Lattice gas on the Cairo pentagonal lattice, with V₁, V₂, V₃, W, ε_A and ε_B

The infinite Cairo pentagonal lattice has sites (0,0), (4,4) of type A and (1,−3), (−3,−1), (3,1), (−1,3) of type B, repeated with periods (8,0) and (0,8), with metric R² = x² + y². Each site has an occupation n = 0 or 1, and H = Σ V nᵢnⱼ + Σ W nᵢnⱼnₖ, counting each pair once, with couplings labelled by symmetry class. A particle also costs ε_A on type A and ε_B on type B. W acts on every image of the triangle (5,−1), (0,0), (3,1) (4/3 per site).

class | R² | example | pairs per site
1 | 8 | (5,−1) to (3,1), B–B | 1/3
2 | 10 | (0,0) to (3,1), A–B | 4/3
3 | 20 | (3,1) to (−1,3), B–B | 4/3

Bound the least energy per site E₀ at each density θ from 0 to 1, for (V₁, V₂, V₃, W, ε_A, ε_B) = (8, 6, 2, 1, 0, 2), (8, 6, 3, −1, 2, 0), (12, −5, 4, 3, 0, 1), (12, 5, 3, 1, 2, 0) and (20, 11, 3, −3, 0, 5).

With spatial averages θ = ⟨n⟩, P = ⟨nᵢnⱼ⟩ and T = ⟨nᵢnⱼnₖ⟩, the energy per site is E = (1/3)V₁P₁ + (4/3)V₂P₂ + (4/3)V₃P₃ + (4/3)WT + (1/3)ε_A θ_A + (2/3)ε_B θ_B. An inequality that holds in every state of a small cluster can be averaged over all the cluster's symmetry images. That makes it a linear constraint on these moments in any configuration, periodic or not. Below, a, b, c, … are the values on a cluster's sites, in order, and brackets give the classes of their pairs. Coexisting domains of two structures attain the chord between their points (θ, E). Kanamori's method proves a chord to be E₀ by writing E minus the chord as a sum of nonnegative terms. Overall θ = (θ_A + 2θ_B)/3.

For (8, 6, 2, 1, 0, 2), E = (4/3)θ_B + (8/3)P₁ + 8P₂ + (8/3)P₃ + (4/3)T. A search of periodic cells suggests these structures, with moments (θ_A, θ_B, P₁, P₂, P₃, T):
I: the empty lattice; (0, 0, 0, 0, 0, 0); θ = 0, E = 0
II: particles on type A and vacancies on type B; (1, 0, 0, 0, 0, 0); θ = 1/3, E = 0
III: vacancies only at (1,−3), (5,−1), (−5,1), (−1,3), (4,4), with periods (8,8), (8,−8) (12-site cell); (3/4, 1/2, 0, 1/4, 1/4, 0); θ = 7/12, E = 10/3
IV: vacancies only where x ≡ 3 mod 4 (6-site cell); (1, 1/2, 0, 1/2, 1/4, 0); θ = 2/3, E = 16/3
V: vacancies only where y ≡ 1 mod 6 (18-site cell); (1, 2/3, 1/3, 2/3, 1/3, 1/3); θ = 7/9, E = 76/9
VI: the full lattice; (1, 1, 1, 1, 1, 1); θ = 1, E = 16

Chord I–II is exact, as E = (4/3)θ_B + (8/3)P₁ + 8P₂ + (8/3)P₃ + (4/3)T ≥ 0.
On the pair a (0,0), b (3,1) [types AB; in class 2], L₁ = ⟨(1−a)(1−b)⟩ = 1 − θ_A − θ_B + P₂ ≥ 0.
On the triangle a (3,1), b (−1,3), c (1,5) [types BBB; bc in class 1; ab, ac in 3], the integer N = b+c−a has ⟨N⟩ = θ_B and ⟨N²⟩ = 3θ_B + 2P₁ − 4P₃, so N(N−1) ≥ 0 gives L₂ = θ_B + P₁ − 2P₃ ≥ 0.
On (0,0), (3,1), (−1,3) [types ABB; ab, ac in 2; bc in 3], (a+b+c−1)(a+b+c−2) ≥ 0 gives L₃ = 1 − θ_A − 2θ_B + 2P₂ + P₃ ≥ 0.
Chord II–III is exact, as E − ((40/3)θ − 40/9) = (8/9)L₁ + (4/9)L₂ + (32/9)L₃ + (20/9)P₁ + (4/3)T ≥ 0.
On (5,−1), (3,1) [types BB; in class 1], L₄ = ⟨(1−a)(1−b)⟩ = 1 − 2θ_B + P₁ ≥ 0.
On the sites of L₂, (a+b+c−1)(a+b+c−2) ≥ 0 gives L₅ = 1 − 3θ_B + P₁ + 2P₃ ≥ 0.
Chord III–IV is exact, as E − (24θ − 32/3) = 8L₁ + (4/3)L₄ + (4/3)L₅ + (4/3)T ≥ 0.
On (5,−1), (0,0), (3,1) [types BAB; ac in 1; bc in 2; abc in T], L₆ = ⟨c(1−a)(1−b)⟩ = θ_B − P₁ − P₂ + T ≥ 0.
Chord IV–V is exact, as E − (28θ − 40/3) = (28/3)L₁ + (8/3)L₄ + (4/3)L₅ + (4/3)L₆ ≥ 0.
On (3,1), (−1,3) [types BB; in class 3], L₇ = ⟨(1−a)(1−b)⟩ = 1 − 2θ_B + P₃ ≥ 0.
Chord V–VI is exact, as E − (34θ − 18) = (28/3)L₁ + 4L₄ + (4/3)L₆ + (8/3)L₇ + 2(1 − θ_A) ≥ 0.

So at chemical potential μ the ground state has θ = 1/3 for 0 < μ < 40/3, θ = 7/12 for 40/3 < μ < 24, θ = 2/3 for 24 < μ < 28 and θ = 7/9 for 28 < μ < 34. A linear program at fixed θ also bounds E₀, starting from the range that the one-site moments leave each term alone (Fréchet's inequalities). The table gives its bound at the θ of II, III, IV and V as larger clusters are admitted, and the worst gap there, relative to the 2911/1296 by which III beats a random arrangement with the same θ, which has E = 7231/1296.

θ | 1/3 | 7/12 | 2/3 | 7/9 | gap
each term alone (Fréchet) | 0 | 8/3 | 14/3 | 76/9 | 30%
plus L on ≤ 3 sites | 0 | 10/3 | 16/3 | 76/9 | 0

For (8, 6, 3, −1, 2, 0), E = (2/3)θ_A + (8/3)P₁ + 8P₂ + 4P₃ − (4/3)T. The candidates are:
I: θ = 0, E = 0
VII: particles only where y ≡ 1 mod 6 (18-site cell); (0, 1/3, 0, 0, 0, 0); θ = 2/9, E = 0
VIII: particles only where x − y ≡ 0, 6, 10 mod 16 (12-site cell); (1/2, 1/4, 0, 0, 0, 0); θ = 1/3, E = 1/3
IX: particles only at (1,−3), (5,−1), (−5,1), (−1,3), (4,4), with periods (8,8), (8,−8) (12-site cell); (1/4, 1/2, 0, 0, 1/4, 0); θ = 5/12, E = 7/6
III: θ = 7/12, E = 7/2
X: vacancies only where 4x + 3y ≡ 0, 3, 9, 17, 19, 20, 21, 23, 31, 37 mod 40 (30-site cell); (4/5, 3/5, 1/5, 2/5, 3/10, 1/5); θ = 2/3, E = 26/5
V: θ = 7/9, E = 70/9
VI: θ = 1, E = 14

On (5,−1), (0,0), (3,1) [types BAB; ac in class 1; abc in T], L₈ = ⟨ac(1−b)⟩ = P₁ − T ≥ 0.
Chord I–VII is exact, as E = (4/3)L₈ + (2/3)θ_A + (4/3)P₁ + 8P₂ + 4P₃ ≥ 0.
On a (1,−3), b (−3,−1), c (0,0), d (−5,1), e (3,1), f (−1,3), g (1,5) [types BBABBBB], add these lines, whose means follow the arrows:
  −c → −θ_A
  −(b + d + e + g) − 2f → −6θ_B
  bd + fg → 2P₁
  ac + bc + ce + cf → 4P₂
  2df + ae + bf + ef + eg → 6P₃
  dg − ad → 0, in a further class 7, with R² = 52
  −bcd → −T
Over 2⁷ states the least sum is −2, so L₉ = 2 − θ_A − 6θ_B + 2P₁ + 4P₂ + 6P₃ − T ≥ 0.
Chord VII–VIII is exact, as E − (3θ − 2/3) = L₈ + (1/3)L₉ + P₁ + (20/3)P₂ + 2P₃ ≥ 0.
On a (5,−1), b (0,0), c (3,1), d (−1,3), e (1,5) [types BABBB], add:
  −2b → −2θ_A
  a − 3(c + d + e) → −8θ_B
  3de → 3P₁
  4bd + 2bc → 6P₂
  3(cd + ce) → 6P₃
  2be − 2ab → 0, in a further class 4, with R² = 26
  ae − ad → 0, in class 7
  abc − 3bde → −2T
Over 2⁵ states the least sum is −3, so L₁₀ = 3 − 2θ_A − 8θ_B + 3P₁ + 6P₂ + 6P₃ − 2T ≥ 0.
Chord VIII–IX is exact, as E − (10θ − 3) = 2L₃ + (2/3)L₈ + (1/3)L₁₀ + P₁ + 2P₂ ≥ 0.
Chord IX–III is exact, as E − (14θ − 14/3) = 4L₃ + (2/3)L₄ + (4/3)L₈ + (2/3)P₁ ≥ 0.
On a (0,0), b (3,1), c (−1,3), d (1,5) [types ABBB; ab in 2; bc, bd in 3; acd in T], L₁₁ = ⟨abcd + a(1−b)(1−c)(1−d) + (1−a)(1−b)(1−d) + (1−a)(1−b)(1−c)⟩ = 2 − θ_A − 4θ_B + P₂ + 2P₃ + T ≥ 0.
On a (5,−1), b (0,0), c (8,0), d (3,1), e (4,4) [types BAABA], add:
  −(b + e) → −2θ_A
  −a − 2d → −3θ_B
  2ad → 2P₁
  2de + ac + bd → 4P₂
  be − ce → 0, in a further class 5, with R² = 32
  −abd − 2ade → −3T
Over 2⁵ states the least sum is −2, so L₁₂ = 2 − 2θ_A − 3θ_B + 2P₁ + 4P₂ − 3T ≥ 0.
Chord III–X is exact, as E − ((102/5)θ − 42/5) = (14/5)L₁ + (4/15)L₄ + (8/15)L₅ + (22/15)L₁₁ + (14/15)L₁₂ ≥ 0.
On the sites of L₉, add:
  −2c → −2θ_A
  −(a + b + d) − 2(f + g) − 3e → −10θ_B
  bd + fg → 2P₁
  ac + bc + ce → 3P₂
  ae + df + ef + eg → 4P₃
  dg − ad → 0, in class 7
  −bcd → −T
Over 2⁷ states the least sum is −5, so L₁₃ = 5 − 2θ_A − 10θ_B + 2P₁ + 3P₂ + 4P₃ − T ≥ 0.
Chord X–V is exact, as E − ((116/5)θ − 154/15) = (26/5)L₁ + (4/15)L₄ + (2/15)L₅ + (2/5)L₈ + (14/15)L₁₃ ≥ 0.
Chord V–VI is exact, as E − (28θ − 14) = 8L₁ + (4/3)L₄ + 4L₇ + (4/3)L₈ + (2/3)(1 − θ_A) ≥ 0.
So θ = 2/9 for 0 < μ < 3, θ = 1/3 for 3 < μ < 10, θ = 5/12 for 10 < μ < 14, θ = 7/12 for 14 < μ < 102/5, θ = 2/3 for 102/5 < μ < 116/5 and θ = 7/9 for 116/5 < μ < 28.

For (12, −5, 4, 3, 0, 1), E = (2/3)θ_B + 4P₁ − (20/3)P₂ + (16/3)P₃ + 4T. The candidates are:
I: θ = 0, E = 0
XI: particles only where x − y ≡ 0, 2, 14 mod 16 (12-site cell); (1/2, 1/4, 0, 1/4, 0, 0); θ = 1/3, E = −3/2
XII: vacancies only where y ≡ 1, 3 mod 6 (18-site cell); (1, 1/3, 0, 1/3, 0, 0); θ = 5/9, E = −2
IV: θ = 2/3, E = −5/3
V: θ = 7/9, E = 4/9
VI: θ = 1, E = 22/3

On the sites of L₃, (b+c−a)(b+c−a−1) ≥ 0 gives L₁₄ = θ_A − 2P₂ + P₃ ≥ 0.
Chord I–XI is exact, as E + (9/2)θ = (11/3)L₆ + (3/2)L₁₄ + (23/3)P₁ + (23/6)P₃ + (1/3)T ≥ 0.
On the sites of L₉, add:
  c → θ_A
  a − (d + f + g) → −2θ_B
  fg → P₁
  −(ac + bc + ce + cf) → −4P₂
  2df + ae + bf + ef + eg → 6P₃
  dg − ad → 0, in class 7
  bcd → T
Over 2⁷ states the least sum is −1, so L₁₅ = 1 + θ_A − 2θ_B + P₁ − 4P₂ + 6P₃ + T ≥ 0.
Chord XI–XII is exact, as E − (−(9/4)θ − 3/4) = (11/3)L₆ + (5/12)L₈ + (3/4)L₁₅ + (13/2)P₁ + (5/6)P₃ ≥ 0.
Chord XII–IV is exact, as E − (3θ − 11/3) = (8/3)L₅ + (20/3)L₆ + (8/3)L₈ + (1 − θ_A) + (16/3)P₁ ≥ 0.
Chord IV–V is exact, as E − (19θ − 43/3) = (16/3)L₄ + (8/3)L₅ + (20/3)L₆ + (8/3)L₈ + (19/3)(1 − θ_A) ≥ 0.
Chord V–VI is exact, as E − (31θ − 71/3) = 8L₄ + (20/3)L₆ + (16/3)L₇ + (8/3)L₈ + (31/3)(1 − θ_A) ≥ 0.
So θ = 1/3 for −9/2 < μ < −9/4, θ = 5/9 for −9/4 < μ < 3, θ = 2/3 for 3 < μ < 19 and θ = 7/9 for 19 < μ < 31.

For (12, 5, 3, 1, 2, 0), E = (2/3)θ_A + 4P₁ + (20/3)P₂ + 4P₃ + (4/3)T. The candidates are:
I: θ = 0, E = 0
VII: θ = 2/9, E = 0
VIII: θ = 1/3, E = 1/3
IX: θ = 5/12, E = 7/6
III: θ = 7/12, E = 19/6
IV: θ = 2/3, E = 5
V: θ = 7/9, E = 74/9
VI: θ = 1, E = 50/3

Chord I–VII is exact, as E = (2/3)θ_A + 4P₁ + (20/3)P₂ + 4P₃ + (4/3)T ≥ 0.
Chord VII–VIII is exact, as E − (3θ − 2/3) = (1/3)L₉ + (10/3)P₁ + (16/3)P₂ + 2P₃ + (5/3)T ≥ 0.
Chord VIII–IX is exact, as E − (10θ − 3) = 2L₃ + (1/3)L₁₀ + 3P₁ + (2/3)P₂ + 2T ≥ 0.
Chord IX–III is exact, as E − (12θ − 23/6) = (10/3)L₃ + (1/6)L₄ + (1/3)L₅ + (7/2)P₁ + (4/3)T ≥ 0.
Chord III–IV is exact, as E − (22θ − 29/3) = (20/3)L₁ + L₄ + 2L₅ + P₁ + (4/3)T ≥ 0.
Chord IV–V is exact, as E − (29θ − 43/3) = 8L₁ + (10/3)L₄ + 2L₅ + (4/3)L₆ + (1 − θ_A) ≥ 0.
Chord V–VI is exact, as E − (38θ − 64/3) = 8L₁ + (16/3)L₄ + (4/3)L₆ + 4L₇ + 4(1 − θ_A) ≥ 0.
So θ = 2/9 for 0 < μ < 3, θ = 1/3 for 3 < μ < 10, θ = 5/12 for 10 < μ < 12, θ = 7/12 for 12 < μ < 22, θ = 2/3 for 22 < μ < 29 and θ = 7/9 for 29 < μ < 38.

For (20, 11, 3, −3, 0, 5), E = (10/3)θ_B + (20/3)P₁ + (44/3)P₂ + 4P₃ − 4T. The candidates are:
I: θ = 0, E = 0
II: θ = 1/3, E = 0
III: θ = 7/12, E = 19/3
X: θ = 2/3, E = 48/5
V: θ = 7/9, E = 128/9
VI: θ = 1, E = 74/3

Chord I–II is exact, as E = 4L₈ + (10/3)θ_B + (8/3)P₁ + (44/3)P₂ + 4P₃ ≥ 0.
Chord II–III is exact, as E − ((76/3)θ − 76/9) = (20/9)L₁ + (10/9)L₂ + (56/9)L₃ + 4L₈ + (14/9)P₁ ≥ 0.
Chord III–X is exact, as E − ((196/5)θ − 248/15) = (172/15)L₁ + (22/15)L₄ + 2L₅ + (8/5)L₈ + (4/5)L₁₂ ≥ 0.
Chord X–V is exact, as E − ((208/5)θ − 272/15) = (184/15)L₁ + (22/15)L₄ + (2/5)L₅ + (16/5)L₈ + (4/5)L₁₃ ≥ 0.
Chord V–VI is exact, as E − (47θ − 67/3) = (44/3)L₁ + (8/3)L₄ + 4L₇ + 4L₈ + (1 − θ_A) ≥ 0.
So θ = 1/3 for 0 < μ < 76/3, θ = 7/12 for 76/3 < μ < 196/5, θ = 2/3 for 196/5 < μ < 208/5 and θ = 7/9 for 208/5 < μ < 47.

The searches whose results were kept took 0.7 s.